Order of two Bloch levels at M in a hexagonal lattice with space group P6₃/mmc

A particle in the infinite continuum has H = −∇² + V, with

V = 0.4 C₁ + 0.4 C₂ + 0.2 C₃
C₁ = cos x + cos y + cos(x − y)
C₂ = [sin x − sin y − sin(x − y)] sin z
C₃ = cos(2x − y) + cos(x − 2y) + cos(x + y)

The coordinates are the phases bᵢ·r of the cell's reciprocal basis, so ∇² = ∂x² + ∂x∂y + ∂y² + 1.5∂z², with energies in units of ħ²b₁²/2m. Reciprocal vectors G = (h, j, l) have integer entries, and |G|² = h² + hj + j² + 1.5l².

At Bloch vector k = (1/2, 0, 0), sector A is even under (x, y, z) → (x, y, −z + π) and (x, x − y, z), and odd under (−x, −x + y, z + π). Sector B is even under (−x, −x + y, z + π), (x, y, −z + π) and (x, x − y, z). Bound their lowest levels, E_A and E_B, and Δ = E_B − E_A.

Bounds are rounded outwards (lower ones down, upper ones up), and each term in a sum's upper bound is rounded up. Percentages and bounds on Δ come from the printed numbers.

Term by term V ≥ −(0.4×3 + 0.4×3 + 0.2×3) = −3, and subdividing the cell proves V ≥ v = −1.06.

Sector A has symmetrized waves of kinetic energy 0.25, 1.75, 1.75, …, of which nine are needed.

function | kinetic energy t | mean square
f₁ = sin(x/2) | 0.25 | 1/2
f₂ = sin(3x/2 − y) + sin(x/2 + y) | 1.75 | 1
f₃ = cos(x/2) sin z | 1.75 | 1/4
f₄ = sin(3x/2) | 2.25 | 1/2
f₅ = cos(x/2 − y) sin z | 2.25 | 1/4
f₆ = cos(3x/2 − y) sin z + cos(x/2 + y) sin z | 3.25 | 1/2
f₇ = sin(3x/2 − 2y) − sin(x/2 − 2y) | 3.25 | 1
f₈ = cos(3x/2) sin z | 3.75 | 1/4
f₉ = sin(5x/2 − y) + sin(3x/2 + y) | 4.75 | 1

C₁f₁ = −(1/2) f₁ + (1/2) f₂ + (1/2) f₄
C₂f₁ = (1/2) f₃ − f₅ + (1/2) f₆ − (1/2) f₈
C₃f₁ = −(1/2) f₂ + (1/2) f₇ + (1/2) f₉
Vf₁ = −0.2 f₁ + 0.1 f₂ + 0.2 f₃ + 0.2 f₄ − 0.4 f₅ + 0.2 f₆ + 0.1 f₇ − 0.2 f₈ + 0.1 f₉

So f₁ has energy θ = 0.25 − 0.2 = 0.05, and squared couplings (after normalization) w₂ = 0.1²×2 = 0.02, w₃ = 0.2²/2 = 0.02, w₄ = 0.2² = 0.04, w₅ = 0.4²/2 = 0.08, w₆ = 0.2² = 0.04, w₇ = 0.1²×2 = 0.02, w₈ = 0.2²/2 = 0.02 and w₉ = 0.1²×2 = 0.02. W = V − v is nonnegative with mean 0.86 in f₁, so Cauchy–Schwarz gives W ≥ |Wf₁⟩⟨Wf₁|/⟨f₁, Wf₁⟩ (Aronszajn). This rank-one term lifts the lowest level of −∇² + v from −0.81 to at least E, for any E between that and the next level, 0.69, at which Σ w/(t + v − E) ≤ 0.86²/(E + 0.81) − 0.86. At E = −0.11 the left side is 0.04/0.8 + 0.12/1.3 + 0.06/2.3 + 0.02/2.8 + 0.02/3.8 ≤ 0.050 + 0.093 + 0.027 + 0.008 + 0.006 = 0.184 and the right is at least 0.196, so E_A ≥ −0.11. V averages 0.1 in f₅, so f₁ + u f₅ has energy (0.05 − 0.4 u + 1.175 u²)/(1 + 0.5 u²), and u = 0.17 gives E_A ≤ 0.02.

Sector B starts at t = 0.25, 0.75, 1.75, …, of which nine are needed.

function | t | mean square
g₁ = cos(x/2) | 0.25 | 1/2
g₂ = cos(x/2 − y) | 0.75 | 1/2
g₃ = cos(3x/2 − y) + cos(x/2 + y) | 1.75 | 1
g₄ = sin(x/2) sin z | 1.75 | 1/4
g₅ = cos(3x/2) | 2.25 | 1/2
g₆ = sin(3x/2 − y) sin z + sin(x/2 + y) sin z | 3.25 | 1/2
g₇ = cos(3x/2 − 2y) + cos(x/2 − 2y) | 3.25 | 1
g₈ = sin(3x/2) sin z | 3.75 | 1/4
g₉ = cos(5x/2 − y) + cos(3x/2 + y) | 4.75 | 1

C₁g₁ = (1/2) g₁ + g₂ + (1/2) g₃ + (1/2) g₅
C₂g₁ = (1/2) g₄ − (1/2) g₆ + (1/2) g₈
C₃g₁ = (1/2) g₃ + (1/2) g₇ + (1/2) g₉
Vg₁ = 0.2 g₁ + 0.4 g₂ + 0.3 g₃ + 0.2 g₄ + 0.2 g₅ − 0.2 g₆ + 0.1 g₇ + 0.2 g₈ + 0.1 g₉

Here θ = 0.25 + 0.2 = 0.45, and w₂ = 0.4² = 0.16, w₃ = 0.3²×2 = 0.18, w₄ = 0.2²/2 = 0.02, w₅ = 0.2² = 0.04, w₆ = 0.2² = 0.04, w₇ = 0.1²×2 = 0.02, w₈ = 0.2²/2 = 0.02 and w₉ = 0.1²×2 = 0.02. Now W has mean 1.26, and E = −0.39 lies between −0.81 and −0.31. The sum is 0.16/0.08 + 0.2/1.08 + 0.04/1.58 + 0.06/2.58 + 0.02/3.08 + 0.02/4.08 ≤ 2.000 + 0.186 + 0.026 + 0.024 + 0.007 + 0.005 = 2.248, against 1.26²/0.42 − 1.26 ≥ 2.52, so E_B ≥ −0.39. V averages 0.1 in g₂, so g₁ + u g₂ has energy (0.45 + 0.8 u + 0.85 u²)/(1 + u²), and u = −0.62 gives E_B ≤ 0.21.

So far −0.41 ≤ Δ ≤ 0.32, which leaves the order open. Now let P project on a sector's n functions of least kinetic energy, listed above or not. Ritz's upper bound ignores the rest. Schur's lower bound keeps the couplings to them, but lowers V to −1.06 among them. Aronszajn's lowers W = V + 1.06 ≥ 0 to WP(PWP)⁻¹PW, and also bounds the second level, which Temple's inequality needs.

sector | n | Ritz (upper) | Schur | Aronszajn | Temple | (upper − best lower)/splitting | time
A | 1 | 0.05 | −0.13 | −0.11 | −0.36 | 106% | 5 ms
A | 3 | 0.03 | −0.12 | −0.10 | −0.20 | 86% | 5 ms
A | 7 | −0.048 | −0.062 | −0.061 | −0.078 | 8.6% | 5 ms
A | 18 | −0.05732 | −0.05755 | −0.05755 | −0.05861 | 0.15% | 6 ms
A | 42 | −0.05752122 | −0.05752174 | −0.05752173 | −0.05752689 | 0.00034% | 9 ms
B | 1 | 0.45 | −0.53 | −0.39 | no bound | 558% | 5 ms
B | 4 | 0.134 | 0.076 | 0.081 | −0.086 | 35% | 5 ms
B | 10 | 0.0956 | 0.0924 | 0.0925 | 0.0721 | 2.1% | 5 ms
B | 24 | 0.093058 | 0.092987 | 0.092988 | 0.092018 | 0.047% | 7 ms
B | 57 | 0.09299388 | 0.09299382 | 0.09299382 | 0.09299237 | 4.0×10⁻⁵% | 12 ms

Hence 0.15051504 ≤ Δ ≤ 0.15051561, and A is lower. Among all the levels at this k (uncertified), E_A is band 1 and E_B is band 2.

First-order perturbation theory gives Δ = 0.4. Second order gives 0.05 − 0.04/1.5 − 0.12/2 − 0.06/3 − 0.02/3.5 − 0.02/4.5 ≈ −0.0668 for A, which is provably too low, by about 6.2% of |Δ|. For B it gives 0.45 − 0.16/0.5 − 0.2/1.5 − 0.04/2 − 0.06/3 − 0.02/3.5 − 0.02/4.5 ≈ −0.0535, which is provably too low, by about 97% of |Δ|.

Against E_A ≈ −0.05752, at n = 7 the Ritz value, −0.04807, is 0.00945 too high and the Schur bound, −0.06112, is 0.00360 too low. The omitted part of the state has mean kinetic energy 4.1 and mean potential 0.1 (uncertified), where the bound assumes −1.06. Giving every omitted function the least of their kinetic energies, 3.75, makes the Schur bound −0.06323, which multiplies its error by 1.6. Using the floor −3 instead makes the Schur bound −0.08774, which multiplies its error by 8.4.